Closed-walk bounds for the Kitaev model on a 1/3-depleted square lattice, K = (3, 1, 2)

Spins 1/2, with their three Pauli matrices Γ, sit on an infinite square lattice with 1/3 of its sites removed. Its 2D cell has four sites (A1, A2, B1, B2), and A2(−1,0) is A2 shifted by (−1,0) cells. Each cell's five bonds form three symmetry classes:
class 1, K₁ = 3: A1–A2, A1–A2(−1,0) (making chains)
class 2, K₂ = 1: A1–B1, A2–B2(0,−1) (making dimers)
class 3, K₃ = 2: B1–B2 (making dimers)
A site uses a different Γ for each of its bonds in H = Σ K ΓᵢΓⱼ. Bound the ground-state energy per site, e, without assuming a flux sector.

Bounds are rounded outwards (lower ones down, upper ones up). Gaps come from the printed bounds.

Kitaev's mapping turns H into free Majorana fermions with conserved bond signs uᵢⱼ = −uⱼᵢ = ±1. For the best signs, e = −⟨|ε|⟩/2, averaged over the eigenvalues ε of Mᵢⱼ = iKuᵢⱼ. Row sums show |ε| ≤ 7. The moments μₙ = ⟨εⁿ⟩ count closed walks, and odd loops cancel against their reverses. Let w₁, w₂ be the mean product of iu around these loops, from −1 (π flux) to 1:
w₁: A1–A2–A1(1,0)–B1(1,0)–B2(1,0)–A2(1,1)–A1(1,1)–A2(0,1)–B2–B1, one decagon a cell
w₂: A1–A2–A1(1,0)–A2(1,0)–A1(2,0)–B1(2,0)–B2(2,0)–A2(2,1)–A1(2,1)–A2(1,1)–A1(1,1)–A2(0,1)–B2–B1, one 14-site loop a cell
With ΣK² = 19 at A1 and 5 at B1,
  μ₂ = 12
  μ₄ = 296
  μ₆ = 9144
  μ₈ = 303616
  μ₁₀ = 10418172 + 1620w₁
  μ₁₂ = 364570712 + 167184w₁
  μ₁₄ = 12929977968 + 11383092w₁ + 183708w₂

Cauchy–Schwarz gives e ≥ −√μ₂/2 ≥ −1.7321. An even polynomial that touches t = |ε| from above at 2 and 6 uses more:
  10944 + 3760t² − 92t⁴ + t⁶ − 12288t = (t − 2)²(t − 6)²(76 + 16t + t²) ≥ 0.
Averaging gives 12288⟨|ε|⟩ ≤ 37976 for any flux. So e ≥ −4747/3072 > −1.5453.

For a trial sector, take u = 1 along each bond as listed. Then w₁ = 1 and w₂ = 1, and this sector has μ₄ = 296 and μ₆ = 9144. Hölder's inequality gives e ≤ −√(μ₂³/μ₄)/2 ≤ −1.2080, and polynomials under |ε| of degree 8, 12, 16, 20 and 60 give −1.4122, −1.4736, −1.4904, −1.4966 and −1.5068. An uncertified band sum is −1.5078.

Any even polynomial above |ε| on [0, 7] bounds e from below once every loop is given its worst flux. A linear program picks one of each degree, and Sturm's theorem checks it. The last two columns describe the uncertified optimum.
degree | loop types | e ≥ | relative gap to −1.5068 | touches at t | w₁, w₂
2 | 0 | −1.7321 | 15% | 3.5 | –
4 | 0 | −1.6141 | 7.1% | 2.8, 7.0 | –
6 | 0 | −1.5415 | 2.3% | 2.1, 5.7 | –
8 | 0 | −1.5327 | 1.7% | 2.0, 5.4, 7.0 | –
10 | 1 | −1.5222 | 1.0% | 1.8, 4.2, 6.0 | 1
12 | 1 | −1.5200 | 0.88% | 1.7, 3.9, 5.9, 7.0 | 1
14 | 2 | −1.5161 | 0.62% | 1.6, 3.1, 5.1, 6.1 | 1, 1
16 | 2 | −1.5150 | 0.54% | 1.5, 2.8, 4.9, 6.0, 7.0 | 1, 1
18 | 4 | −1.5129 | 0.40% | 1.3, 2.4, 4.3, 5.5, 6.1 | 1, 1
20 | 5 | −1.5122 | 0.36% | 1.2, 2.3, 4.1, 5.4, 6.1, 7.0 | 1, 1

The best lower bound is the table's entry for degree 20, from a separate polynomial that isn't printed. So −1.5122 ≤ e ≤ −1.5068. The 0.0054 between the bounds is too wide for this energy argument to fix the sign of w₁ or w₂.